Three bosons in a box with a barrier, in one dimension

Three bosons (ħ = m = 1) move in the continuum between hard walls at x = ±4, in the potential v(x) = 4χ[−0.5, 0.5], where χ is 1 on its interval and 0 elsewhere. They have the Gaussian repulsion w(r) = 0.5 exp(−4r²). E is the lowest level, and E′ the second level.

Bounds, including those on one-particle levels and Onsager's cost, are rounded outwards (lower ones down, upper ones up). Tabulated gaps come from the printed numbers.

The lowest one-particle levels are:
orbital | free wavenumber | energy to first order in v | certified at least
1 | (1/8)π | 0.077 + 0.987 | 0.323
2 | (1/4)π | 0.308 + 0.050 | 0.338
3 | (3/8)π | 0.694 + 0.892 | 1.275
4 | (1/2)π | 1.234 + 0.182 | 1.351
5 | (5/8)π | 1.928 + 0.735 | 2.785
Dropping w gives E ≥ 3 × 0.323 = 0.969.

Onsager: w is positive definite, so the three particles with countercharges 0.5, 0.1 and 0.5 at −2.5, 0 and 2.5 have energy ≥ 0, self-terms included. In place of their repulsion, v gains 0.5w(|x + 2.5|) + 0.1w(|x|) + 0.5w(|x − 2.5|), at a cost of ½(3 + 0.5² + 0.1² + 0.5²)w(0) + 0.1w(2.5) + 0.25w(5) ≤ 0.878. The new levels give E ≥ 3 × 0.412 − 0.878 = 0.358, worse than dropping w.

A preliminary trial state gives E ≤ 1.13. Bazley's inequality w ≥ P[P(w + c)⁻¹P]⁻¹P − c holds for any projection P and shift c > 0. If P keeps the orbital products with energy under the cutoff 1.13 + 3c, all others stay at or above 1.13, and a finite matrix gives the bound. Projected singly, the pairs in the orbitals (1,1,1), even or odd under exchange, would trade means for harmonic means:
pair | number | ⟨w⟩ | 1/⟨1/(w + 0.2)⟩ − 0.2
(1,1) even | 3 | 0.080 | 0.037
First order is about 0.969 + 3 × 0.080 ≈ 1.209. The cutoff 1.73 keeps four states and gives 1.067. The best trial state's main configurations in the first eight orbitals have these uncertified weights.
orbitals | energy | in that matrix's lowest state | in the best trial state
(1,1,1) | 3 × 0.323 = 0.969 | 0.8093 | 0.7863
(1,2,2) | 0.323 + 2 × 0.338 = 0.999 | 0.1907 | 0.2103
(2,3,4) | 0.338 + 1.275 + 1.351 = 2.964 | left out | 0.0010
(1,3,3) | 0.323 + 2 × 1.275 = 2.873 | left out | 0.0007
(1,4,4) | 0.323 + 2 × 1.351 = 3.025 | left out | 0.0006
(1,1,5) | 2 × 0.323 + 2.785 = 3.431 | left out | 0.0004
(2,2,5) | 2 × 0.338 + 2.785 = 3.461 | left out | 0.0004
all others | – | under 0.0005 | 0.0003

Rayleigh–Ritz gives upper bounds, and gaps are relative to w's effect, 0.160.
c | cutoff | states | lower | upper | gap | time
0.2 | 1.73 | 4 | 1.067 | 1.138 | 44% | 30 ms
0.7 | 3.23 | 16 | 1.109 | 1.134 | 16% | 40 ms
1.5 | 5.63 | 41 | 1.1212 | 1.1312 | 6.3% | 40 ms
3 | 10.13 | 113 | 1.1271 | 1.1296 | 1.6% | 50 ms
7 | 22.13 | 407 | 1.12876 | 1.12900 | 0.15% | 0.12 s
15 | 46.13 | 1263 | 1.128868 | 1.128954 | 0.054% | 1.1 s
So 1.128868 ≤ E ≤ 1.128954. Even without w, the enclosures of the orbital energies would leave a gap of 8.0×10⁻⁵. The trial state has ⟨Σw⟩ ≈ 0.143 and largest natural occupations 2.572, 0.422, 0.002, 0.002.

The same method encloses the other states.
state | bound without w | main orbitals and weight | lower | upper | minus E
second level | 0.984 | (2,2,2), 70% | 1.164244 | 1.164310 | [0.035290, 0.035442]
third level | 0.999 | (1,2,2), 78% | 1.450438 | 1.450529 | [0.321484, 0.321661]

Other repulsions give:
w | E | E′ − E
0.05 exp(−4r²) | [0.99030, 0.99039] | [0.02724, 0.02741]
0.125 exp(−4r²) | [1.01552, 1.01562] | [0.03104, 0.03121]
0.25 exp(−4r²) | [1.05477, 1.05487] | [0.03281, 0.03299]
0.75 exp(−4r²) | [1.19826, 1.19842] | [0.03758, 0.03788]